The hyperfine ground state of a vacancy with 12 nuclei

A spin 1, S₁, has H = Σ A S₁·I (model values, MHz) with 3 × ¹¹B (I = 3/2, A = 8), 3 × ¹⁴N (I = 1, A = 6) and 6 × ¹¹B (I = 3/2, A = −20). Bound the lowest energy E₀.

Bounds are rounded outwards (lower ones down, upper ones up), term by term in the sums for δ. Errors come from the printed bounds.

E₀ is at least the sum of the minima of H's parts, and for spins a ≤ b a dot product lies between −a(b+1) and ab. Nucleus by nucleus, E₀ ≥ −3×8×1×(3/2 + 1) − 3×6×1×(1 + 1) − 6×20×1×(3/2) = −276.

Call the groups' total spins S₂ to S₄. A star of bonds has no sign problem, so by Perron–Frobenius the ground state has each at its largest size, K = 3×3/2 = 9/2 for S₂, 3×1 = 3 for S₃ and 6×3/2 = 9 for S₄. Lieb–Mattis gives its total spin, S = |9/2 + 3 − 9 − 1| = 5/2. The collinear state gives E₀ ≤ −1×(8×9/2 + 6×3 + 20×9) = −234, and group by group E₀ ≥ −8×1×(9/2 + 1) − 6×1×(3 + 1) − 20×1×9 = −248.

Slice the couplings into nested layers, each with one coupling to a sum of spins S(…):
  2 S₁·S₂ ≥ −2×1×(9/2 + 1) = −11
  6 S₁·S(2,3) ≥ −6×1×(15/2 + 1) = −51
  −20 S₁·S₄ ≥ −20×1×9 = −180
So E₀ ≥ −242.

The negative couplings give at least −180, and the positive ones can be treated better. Split S₁ into 2 spins 1/2, and minimize each alone. For spin 1/2 and A > 0 the ground state has every group up and the central spin down, mixed with single flip-flops. Its energy is −ΣAK/2 − δ, where the secular equation reads δ = Σ A²K/(2ΣAK + 2δ − A). Here 2ΣAK = 108 and A²K = 8²×9/2 = 288, 6²×3 = 108. The right side falls with δ, so upper and lower bounds alternate, starting from half the largest A:
  δ ≤ 4 gives δ ≥ 288/108 + 108/110 ≥ 2.666 + 0.981 = 3.647
  δ ≥ 3.647 gives δ ≤ 288/107.294 + 108/109.294 ≤ 2.685 + 0.989 = 3.674
So E₀ ≥ −180 − 2×(108/4 + 3.674) = −241.348.

From above, couple spins of sizes a and b to c (a ⊗ b → c), step by step. In a coupled state Sᵢ acts as gᵢS(X) (projection theorem), with g = 1 at first. Joining X to Y adds the energy G times the product S(X)·S(Y), where G = Σ A gᵢgⱼ over the bonds between them:
  Align S(1,4) to 10: g = 1/10 for spin 1 and 9/10 for spin 9, inner bonds −20×9 = −180.
  Align S(2,3) to 15/2: g = 2/5 for spin 3 and 3/5 for spin 9/2.
  S(1,4) with S(2,3), 10 ⊗ 15/2 → 5/2: product (8.75 − 110 − 63.75)/2 = −82.5, G = 8×(1/10)×(3/5) + 6×(1/10)×(2/5) = 0.72, energy −59.4.
So E₀ ≤ −180 − 59.4 = −239.4, with S = 5/2.

Diagonalizing 206 states certifies −239.810 ≤ E₀ ≤ −239.809 MHz. Measured from the upper end, and relative to the 5.809 that it gains below the collinear state, the errors are 623% for nuclei, 141% for groups, 38% for layers, 26% for δ and 7.0% for the coupled state. At total Sᶻ = 5/2, ⟨Sᶻ⟩ ≈ 0.754 for S₁, −3.211 for S₂, −2.142 for S₃ and 7.098 for S₄, which add up to it apart from rounding.